Quantum energy of scalar vibrations on the quartz net at T = 1/10

The infinite quartz net has sites A, B and C in each cell (r₁,r₂,r₃). The bonds are A–B, A–B(−1,0,0), A–C(−1,0,−1), A–C(0,−1,−1), B–C, B–C(0,−1,0) and their translates, where a bare letter means cell 0. Each site has one displacement u, with mass 1. Bonds have energy ½κ(u − u′)², with κ = 1 on every bond. With ħ and Boltzmann's constant 1, bound W, the excess of the quantum over the classical mean energy per mode.

Bounds are rounded outwards (lower ones down, upper ones up), and the gaps between them come from the printed numbers.

W is the mean of g = T(y coth y − 1), y = 5√x, over the eigenvalues x = ω² of D, the matrix of force constants. As a sum of 2Tx/(x + ν²) over Matsubara frequencies ν, g(x) has derivatives of alternating sign. The largest absolute row sum of D is 8, so x ≤ 8.

Summing the squares in a row of Dᵏ gives the diagonal of D²ᵏ.
D²: 4² + 4×1² = 20; D⁴: 20² + 4×8² + 12×1² = 668; D⁶: 112² + 4×55² + 12×12² + 6×2² + 24×1² = 26420; D⁸: 668² + 4×368² + 4×108² + 4×107² + 4×106² + 6×32² + 24×16² + 2×6² + 12×3² + 10×2² + 28×1² = 1137852.

For k = 0, 1, …, the moments mₖ = ⟨xᵏ⟩ begin 1, 4, 20, 112, 668, 4144, 26420, 171952. The means of (8 − x)xᵏ begin 4, 12, 48, 228, 1200, 6732.

A Gauss, Radau or Lobatto rule replaces the spectrum by a few weighted nodes with the same moments up to order K, fixing none, one or both ends of x's range as nodes. The others are the roots of a polynomial that is orthogonal under the weight which vanishes at those ends. The rule integrates a Hermite interpolant of g, whose remainder has one sign, so rules with a node at 0 give lower bounds and the others upper bounds.
K = 1: Lobatto gives (1/2) g(0) + (1/2) g(8), so W ≥ 0.657.
   Gauss gives g(4), so W ≤ 0.901.
K = 2: Radau gives (1/5) g(0) + (4/5) g(5), so W ≥ 0.814.
   Radau gives (4/5) g(3) + (1/5) g(8) ≈ 0.613 + 0.263, so W ≤ 0.876.
K = 3: Lobatto gives (1/8) g(0) + (3/4) g(4) + (1/8) g(8) ≈ 0 + 0.675 + 0.164, so W ≥ 0.839.
   Gauss, from the roots of x² − 8x + 12, gives (1/2) g(2) + (1/2) g(6) ≈ 0.304 + 0.562, so W ≤ 0.866.
K = 4: Radau, from the roots of x² − 9x + 17, gives (1/17) g(0) + 0.53585 g((9 − √13)/2) + 0.40533 g((9 + √13)/2) ≈ 0 + 0.38643 + 0.46826, so W ≥ 0.8546.
   Radau, from the roots of x² − 7x + 9, gives 0.4053 g((7 − √13)/2) + 0.53585 g((7 + √13)/2) + (1/17) g(8) ≈ 0.2235 + 0.5634 + 0.0773, so W ≤ 0.8642.
K = 5: Lobatto, from the roots of x² − 8x + 13, gives (1/26) g(0) + 0.46154 g(4 − √3) + 0.46154 g(4 + √3) + (1/26) g(8) ≈ 0 + 0.3014 + 0.5063 + 0.0505, so W ≥ 0.8582.
   Gauss, from the roots of x³ − 12x² + 41x − 36, gives 0.2857 g(4 − √7) + (3/7) g(4) + 0.2857 g(4 + √7) ≈ 0.1377 + 0.3857 + 0.3397, so W ≤ 0.8631.
K = 6: Radau, from the roots of 3x³ − 40x² + 159x − 176, gives (1/44) g(0) + 0.36594 g(1.8442) + 0.391300 g(4.65456) + 0.22003 g(6.8346) ≈ 0 + 0.21188 + 0.38297 + 0.26561, so W ≥ 0.8604.
   Radau, from the roots of 3x³ − 32x² + 95x − 72, gives 0.22003 g(1.1654) + 0.3913 g(3.345) + 0.36594 g(6.1558) + (1/44) g(8) ≈ 0.0968 + 0.3187 + 0.4174 + 0.0299, so W ≤ 0.8628.

Gaps are relative to the last row's midpoint, W ≈ 0.862, and some odd K are skipped.
K | W ≥ | W ≤ | gap/W
6 | 0.8604 | 0.8628 | 0.28%
7 | 0.8612 | 0.8625 | 0.15%
8 | 0.86154 | 0.86232 | 0.090%
10 | 0.86191 | 0.86217 | 0.030%
12 | 0.862025 | 0.862121 | 0.011%
14 | 0.862061 | 0.862100 | 0.0045%
16 | 0.862076 | 0.862092 | 0.0019%
These rules and 16 exact moments took 0.1 s. The Wigner–Kirkwood series begins 10/3 − 250/9 + 10000/27 − 1043750/189 ≈ −5177, with growing terms. Over a range of T, K = 8 gives:
T | W ≥ | W ≤
2/5 | 0.589225 | 0.589227
1/5 | 0.763603 | 0.763702
1/10 | 0.86154 | 0.86232
1/20 | 0.9109 | 0.9123
1/40 | 0.9356 | 0.9373

The derivatives of √x and ln x alternate too, so the K = 16 rules put the zero-point energy per mode at 0.96184 ≤ ⟨ω⟩/2 ≤ 0.96203. For the classical free energy T⟨ln(ω/T)⟩ they give only the upper bound 0.2908, since the lower rule has a node at ω = 0.